Ground-state phase diagram of the Ising model on the chain

The infinite chain has a site at every integer x, and R is the distance between two sites. Each site has a spin σ = ±1, and H = Σ J σᵢσⱼ − Σ h σᵢ, counting each pair once, with couplings labelled by symmetry class.

class | R² | example | pairs per site
1 | 1 | 0 to 1 | 1
4 | 16 | −3 to 1 | 1
5 | 25 | −4 to 1 | 1

Bound the ground-state energy per site, E₀, for all real J₁, J₄, J₅ and h.

With spatial averages M = ⟨σ⟩ and C = ⟨σᵢσⱼ⟩, the energy per site is E = −hM + J₁C₁ + J₄C₄ + J₅C₅. An inequality that holds in every state of a small cluster can be averaged over all the cluster's symmetry images. That makes it a linear constraint on these moments in any configuration, periodic or not. Below, a, b, c, … are the values on a cluster's sites, in order, and brackets give the classes of their pairs. A star marks the image under reversal of all spins.

On the pair a at −4, b at 1 [in class 5], L₁ = ⟨(1−a)(1−b)⟩ = 1 − 2M + C₅ ≥ 0.
On the pair −3, 1 [in class 4], L₂ = ⟨(1−a)(1−b)⟩ = 1 − 2M + C₄ ≥ 0.
On the pair 0, 1 [in class 1], L₃ = ⟨(1−a)(1−b)⟩ = 1 − 2M + C₁ ≥ 0.
On the straight row a at −4, b at 0, c at 1 [bc in class 1; ab in 4; ac in 5], ⟨(a−b+c)²⟩ = 3 − 2C₁ − 2C₄ + 2C₅ ≥ 1, as the sum is odd, so L₄ = 1 − C₁ − C₄ + C₅ ≥ 0.
On the sites of L₄, (a+b−c)² ≥ 1 gives L₅ = 1 − C₁ + C₄ − C₅ ≥ 0.
On the sites of L₄, (b+c−a)² ≥ 1 gives L₆ = 1 + C₁ − C₄ − C₅ ≥ 0.
On the sites of L₄, (a+b+c)² ≥ 1 gives L₇ = 1 + C₁ + C₄ + C₅ ≥ 0.
On the straight row a at 3, b at 2, c at 1, d at 0, e at −1 [ab, bc, cd, de in 1; ea in 4], one of a = b, b = c, c = d, d = e, e ≠ a must fail. Their failure rates obey 4(1 − C₁)/2 + (1 + C₄)/2 ≥ 1, or L₈ = 3 − 4C₁ + C₄ ≥ 0.
On the straight row a at 1, b at 0, c at −1, d at 3, e at 2 [ab, bc, de, ea in 1; cd in 4], one of a ≠ b, b ≠ c, c ≠ d, d ≠ e, e ≠ a must fail. Their failure rates obey 4(1 + C₁)/2 + (1 + C₄)/2 ≥ 1, or L₉ = 3 + 4C₁ + C₄ ≥ 0.
On the straight row a at −1, b at 0, c at 1, d at 3, e at 4, add these lines, whose means follow the arrows:
  −(a + b + d + e) → −4M
  2(ab + bc) + de → 5C₁
  ad + be → 2C₄
  ae → C₅
  ac − cd → 0, in a further class 2, with R² = 4
Over 2⁵ states the least sum is −4, so L₁₀ = 4 − 4M + 5C₁ + 2C₄ + C₅ ≥ 0.

These and their starred images enclose a polytope with 12 vertices, listed here up to reversal. As E is linear, its least value at a vertex bounds E₀ from below.

vertex | k with Lₖ = 0 | M | C₁ | C₄ | C₅ | E
I | 1, 2, 3, 4, 5, 6, 8 | 1 | 1 | 1 | 1 | J₁ + J₄ + J₅ − h
II | 1, 1*, 3, 3*, 4, 6, 7, 9, 10, 10* | 0 | −1 | 1 | −1 | J₄ − J₁ − J₅
III | 1, 2, 3, 7, 10 | 1/3 | −1/3 | −1/3 | −1/3 | (−J₁ − J₄ − J₅ − h)/3
IV | 2, 3, 5, 6, 9, 10 | 1/5 | −3/5 | −3/5 | 1 | (5J₅ − 3J₁ − 3J₄ − h)/5
V | 2, 2*, 5, 7, 8 | 0 | 1/2 | −1 | −1/2 | (J₁ − 2J₄ − J₅)/2
VI | 2, 2*, 5, 7, 9, 10, 10* | 0 | −1/2 | −1 | 1/2 | (J₅ − J₁ − 2J₄)/2
VII | 1, 2, 7, 8 | 1/9 | 5/9 | −7/9 | −7/9 | (5J₁ − 7J₄ − 7J₅ − h)/9
VIII | 1, 1*, 4, 7, 8 | 0 | 3/5 | −3/5 | −1 | (3J₁ − 3J₄ − 5J₅)/5

Periodic structures realize these:
I: σ = +1 everywhere.
II: σ = −1 only where x ≡ 0 mod 2 (2-site cell).
III: σ = −1 only where x ≡ 0 mod 3 (3-site cell).
IV: σ = −1 only where x ≡ 0, 2 mod 5 (5-site cell).
V: σ = −1 only where x ≡ 0, 1, 2, 3 mod 8 (8-site cell).
VI: σ = −1 only where x ≡ 0, 1, 3, 6 mod 8 (8-site cell).
VII: σ = −1 only where x ≡ 0, 1, 2, 3 mod 9 (9-site cell).
VIII: σ = −1 only where x ≡ 0, 1, 2, 3, 4 mod 10 (10-site cell).

As all 12 are realized, the bound is always exact. A realized vertex is a ground state wherever no adjacent vertex (in brackets) is lower, for example:
VI: 4J₄ ≥ J₁ + 3J₅ (II), J₁ + 4J₄ ≥ 5J₅ + 2h (III), J₁ + 4J₄ + 2h ≥ 5J₅ (III*), 4J₄ + 5J₅ ≥ J₁ + 2h (IV), 4J₄ + 5J₅ + 2h ≥ J₁ (IV*), J₁ ≥ J₅ (V).
VII: J₁ + 4J₄ + 4J₅ ≥ 2h (I), 2J₄ + 2J₅ ≥ 4J₁ + h (III), 5J₅ + 2h ≥ J₁ + 4J₄ (V), 2J₁ + 8J₄ + 5h ≥ 10J₅ (VIII).
VIII: 2J₁ + 8J₄ + 10J₅ ≥ 5h (I), 2J₁ + 8J₄ + 10J₅ + 5h ≥ 0 (I*), J₄ ≥ J₁ (II), 10J₅ ≥ 2J₁ + 8J₄ + 5h (VII), 10J₅ + 5h ≥ 2J₁ + 8J₄ (VII*).

The last table starts from the box in which each moment has its own range, and admits the Lₖ by cluster size. It counts the region's vertices and those that a structure realizes. The searches whose results were kept took 0.03 s, with candidate clusters and inequalities already listed.

inequalities | vertices | realized | relative volume
none | 16 | 2 | 9.59
up to 2 sites | 9 | 3 | 2.40
up to 3 sites | 7 | 5 | 1.07
up to 5 sites | 12 | 12 | 1.00